Rydberg blockade on a 26-site patch of the honeycomb lattice, at detuning Δ = 0

26 atoms sit on a triangular grid of spacing 1 (dots are empty):
 1   .   2   3   .   .
   4   5   .   6   7
 8   .   9  10   .  11
  12  13   .  14  15
16   .  17  18   .  19
  20  21   .  22  23
24   .  25  26   .   .
A radius of 1.9 blockades 84 pairs. No such pair may be doubly excited. In units of half the Rabi frequency, H = −Σ σˣᵢ − Δk on the allowed configurations, where k counts excited atoms and Δ = 0. Bound the lowest energy E₀.

Bounds, including those on Hψ/ψ, ⟨k⟩ and the cliques' levels, are rounded outwards (lower ones down, upper ones up). Widths come from the printed bounds.

Keeping the blockade only inside the cliques {1}, {2,4,5,9}, {3,6,7,10}, {8,12,13,16}, {11,14,15,19}, {17,20,21,25}, {18,22,23,26}, {24} enlarges the space, which can only lower the energy. Each clique is then a superatom whose drive grows as √size, with lowest level −√4 = −2 and −√1 = −1, so E₀ ≥ −6×2 − 2×1 = −14.

Off-diagonal elements are ≤ 0, so E₀ ≥ min Hψ/ψ for any ψ > 0 (Barta). The N(k) configurations with k excitations leave at most F(k) atoms free to be excited. Take ψ = 0.55ᵏ. Then Hψ/ψ (last column) is lowest for an excited set that leaves the most free:
k | N | such a set | its free atoms | F | −k/0.55 − 0.55F ≥
0 | 1 | {} | {1…26} | 26 | −14.3
1 | 26 | {1} | {2,3,6,7,9…26} | 22 | −13.92
2 | 241 | {1,2} | {7,10…26} | 18 | −13.54
3 | 1006 | {1,2,7} | {12,13,14,16…26} | 14 | −13.16
4 | 1972 | {1,2,12,24} | {7,10,11,14,15,18,19,22,23,25,26} | 11 | −13.33
5 | 1758 | {1,2,12,24,25} | {7,10,11,14,15,18,19,23} | 8 | −13.5
6 | 667 | {1,2,7,12,24,25} | {14,18,19,23} | 4 | −13.11
7 | 91 | {1,2,7,14,23,24,25} | {12,13} | 2 | −13.83
8 | 4 | {1,2,7,12,14,23,24,25} | {} | 0 | −14.55
So this ψ gives E₀ ≥ −14.55. From above, ψ = 0.45ᵏ weights the rows by N×0.2025ᵏ, mostly k = 0 (3.5%), k = 1 (18.5%), k = 2 (34.7%), k = 3 (29.3%), k = 4 (11.7%) and k = 5 (2.1%). The unrounded weights give ⟨k⟩ ≥ 2.341, so E₀ ≤ −(2/0.45)⟨k⟩ ≤ −10.40.

Now let ψ be any function of k. Barta gives E₀ ≥ −13.37 if every ratio r(k) = ψ(k+1)/ψ(k) has F(k)r(k) ≤ 13.37 − k/r(k−1). Rounding each down:
  r(0) = 13.37/26 → 0.5142
  r(1) = (13.37 − 1/0.5142)/22 → 0.5193
  r(2) = (13.37 − 2/0.5193)/18 → 0.5288
  r(3) = (13.37 − 3/0.5288)/14 → 0.5497
  r(4) = (13.37 − 4/0.5497)/11 → 0.5539
  r(5) = (13.37 − 5/0.5539)/8 → 0.5428
  r(6) = (13.37 − 6/0.5428)/4 → 0.579
  r(7) = (13.37 − 7/0.579)/2 → 0.64
and finally 13.37 − 8/0.64 ≈ 0.87 ≥ 0. This is a tridiagonal eigenproblem with squared off-diagonals (k+1)F(k) = 26, 44, 54, 56, 55, 48, 28, 16. Rayleigh's upper bound replaces F(k) by its mean (k+1)N(k+1)/N(k), giving 26, 2²×241/26 ≈ 37.1, 3²×1006/241 ≈ 37.6, 4²×1972/1006 ≈ 31.4, 5²×1758/1972 ≈ 22.3, 6²×667/1758 ≈ 13.7, 7²×91/667 ≈ 6.69, 8²×4/91 ≈ 2.81.

Or each excited atom brings its own factor:
atoms | neighbours | factor | true occupation ≈
1, 24 | 1: {4,5,8} | 0.72 | 0.28
2, 25 | 2: {3,4,5,6,9} | 0.72 | 0.18
3, 26 | 3: {2,5,6,7,10} | 0.49 | 0.12
7, 23 | 7: {3,6,10,11,15} | 0.52 | 0.14
11, 19 | 11: {6,7,14,15,19} | 0.5 | 0.13
4, 20 | 4: {1,2,5,8,9,12} | 0.37 | 0.06
8, 16 | 8: {1,4,5,12,13,16} | 0.45 | 0.07
6, 22 | 6: {2,3,7,9,10,11,14} | 0.49 | 0.05
12 | 12: {4,8,9,13,16,17,20} | 0.55 | 0.12
15 | 15: {7,10,11,14,18,19,23} | 0.49 | 0.05
5, 21 | 5: {1,2,3,4,8,9,10,13} | 0.37 | 0.03
9, 17 | 9: {2,4,5,6,10,12,13,14,17} | 0.45 | 0.06
10, 18 | 10: {3,5,6,7,9,13,14,15,18} | 0.5 | 0.07
13 | 13: {5,8,9,10,12,16,17,18,21} | 0.55 | 0.08
14 | 14: {6,9,10,11,15,17,18,19,22} | 0.49 | 0.07
Of the 5766 configurations, none is worse than the first of these three:
  {5,6,12,15,21,22} excited, none free: −2/0.37 − 3/0.49 − 1/0.55 ≥ −13.347
  {4,6,13,15,20,22} excited, none free: −2/0.37 − 3/0.49 − 1/0.55 ≥ −13.347
  {3,4,13,15,20,22} excited, none free: −3/0.49 − 2/0.37 − 1/0.55 ≥ −13.347
So E₀ ≥ −13.347, against −14.55 with one factor.

Barta's and Rayleigh's bounds, each optimized separately, with parameters counted after symmetry and widths relative to the 10.7167 that driving provably gains:
  ψ(k), from the two tridiagonal eigenvalues (8 parameters): [−13.3683, −10.4390], 27%
  a factor per excited atom (15 parameters): [−13.2645, −10.6528], 24%
  × a function of k (22 parameters, 0.2 s): [−12.1753, −10.6688], 14%
  × a factor per free atom (36 parameters, 0.8 s): [−11.0149, −10.7128], 2.8%
  × pair factors at distance 2 in the blockade graph (97 parameters, 8 s): [−10.8539, −10.7146], 1.3%
  eigenvector (all 5766 configurations): [−10.7168, −10.7167]

Eigenvectors also give E₀ ≥ −10.0788 at Δ = −0.25 and −11.4247 at 0.25. By concavity in Δ, the ground state's ⟨k⟩ lies between 4(10.7167 − 10.0788) = 2.5516 and 4(11.4247 − 10.7167) = 2.832.